A strict-correlation bound on the ground state of three electrons hopping on 10 sites of a square lattice

A finite lattice model has three spin-polarized electrons, at most one per site. The sites are A (1,0), B (2,0), C (0,1), D (1,1), E (2,1), F (3,1), G (0,2), H (1,2), J (2,2), K (3,2):

    A B
  C D E F
  G H J K

The Coulomb pair energy 100/r is rounded to w = 100, 71, 50, 45, 35, 33, 32 at squared distances r² = 1, 2, 4, 5, 8, 9, 10. An attraction −w to each of D, F and H (−140 on the site itself) gives the rounded site energies v = A −195, B −187, C −204, D −290, E −271, F −235, G −203, H −285, J −242, K −195. With n_i counting the particles on site i, the Hamiltonian is Ĥ = T + Σ v_i n_i + W, where W is the total repulsion and T hops with amplitude −t = −15 along the bonds AB, AD, BE, CD, CG, DE, DH, EF, EJ, FK, GH, HJ, JK. E₀ is its lowest eigenvalue.

Bounds are rounded outwards (lower ones down, upper ones up). Gaps come from the printed numbers.

The pair energies are
    B  C   D   E   F   G   H   J   K
A 100 71 100  71  45  45  50  45  35
B     45  71 100  71  35  45  50  45
C        100  50  33 100  71  45  32
D            100  50  71 100  71  45
E                100  45  71 100  71
F                     32  45  71 100
G                        100  50  33
H                            100  50
J                                100

Upper bounds. Without hopping, the best configuration (list of occupied sites) is DFH, with repulsion 50 + 100 + 45 = 195 and site energy −810, so E₀ ≤ −615. A trial vector from diagonalizing 120 states gives E₀ ≤ −648.03, with ⟨n⟩ = A 0.09, B 0.01, C 0.07, D 0.77, E 0.17, F 0.77, G 0.08, H 0.85, J 0.09, K 0.10. Gaps are relative to the 33.03 that hopping gains.

Lower bounds. For any potential u, Ĥ = (T + Σ (v_i + u_i) n_i) + (W − Σ u_i n_i). The first part describes free fermions, and is at least the sum of its lowest filled levels, which are rounded down here. The second is classical, and is at least its minimum over the 120 configurations.
1. Take u = 0. The filled levels sum to −313.27 − 283.73 − 275.27 = −872.27. The classical minimum is 113, at AGK (tied with BGK). So E₀ ≥ −759.27 (gap 337%).
2. Take u = −v, which leaves bare hopping. The filled levels sum to −42.68 − 25.15 − 20.61 = −88.44. The classical minimum is 195 − 810 = −615, at DFH. So E₀ ≥ −703.44 (gap 168%).
3. Take the mean field of the trial occupations, Σ_{j≠i} w_ij ⟨n_j⟩, rounded and shifted: u = (63, 69, 73, 54, 125, 0, 71, 36, 113, 64). The filled levels sum to −263.43 − 239.90 − 231.57 = −734.90. The classical minimum is 135 − 253 = −118, at BGJ. So E₀ ≥ −852.90 (gap 620%).
4. Maximize over u, which is Kohn–Sham theory with the strictly correlated functional, and round: u = (0, 3, 0, 59, 59, 3, 2, 45, 42, 0). The filled levels sum to −264.22 − 245.03 − 234.17 = −743.42. The classical minimum is 192 − 104 = 88, at AEH (tied with BDJ, BGJ, CEH, DFH, DFJ, DGK, EGK and EHK). So E₀ ≥ −655.42 (gap 22%).

Before u is rounded, mixtures of the free ground states and of the classical minima share one density, A 0.10, B 0.03, C 0.09, D 0.69, E 0.28, F 0.66, G 0.08, H 0.82, J 0.13, K 0.11 (uncertified; rounding makes them total 2.99). The determinant of the filled levels is itself a trial state, with energy at most −644.9. The gap of 7.39 has two sources: the trial vector lies 2.08 above step 4's sum of levels and 5.31 above its classical minimum. Eight of the vector's likeliest configurations are
configuration | repulsion W | Σu | W − Σu above its minimum | probability
DFH | 50 + 100 + 45 = 195 | 107 | 0 | 0.512
DEH | 100 + 100 + 71 = 271 | 163 | 20 | 0.065
DHK | 100 + 45 + 50 = 195 | 104 | 3 | 0.061
AFH | 45 + 50 + 45 = 140 | 48 | 4 | 0.055
DFG | 50 + 71 + 32 = 153 | 64 | 1 | 0.046
DFJ | 50 + 71 + 71 = 192 | 104 | 0 | 0.046
EFH | 100 + 71 + 45 = 216 | 107 | 21 | 0.042
CFH | 33 + 71 + 45 = 149 | 48 | 13 | 0.041

Changing the hopping, with u optimized anew and each gap relative to that hopping's gain:
t | E₀ ≥, with u = 0 | E₀ ≥, best u | E₀ ≤ | gap
2 | −733.6 | −615.941 | −615.696 | 35%
5 | −736.3 | −620.67 | −619.26 | 33%
15 | −759.3 | −655.42 | −648.03 | 22%
20 | −776.6 | −678.67 | −668.76 | 18%
50 | −916.0 | −841.61 | −824.83 | 8.0%
200 | −1771.0 | −1718.35 | −1698.21 | 1.9%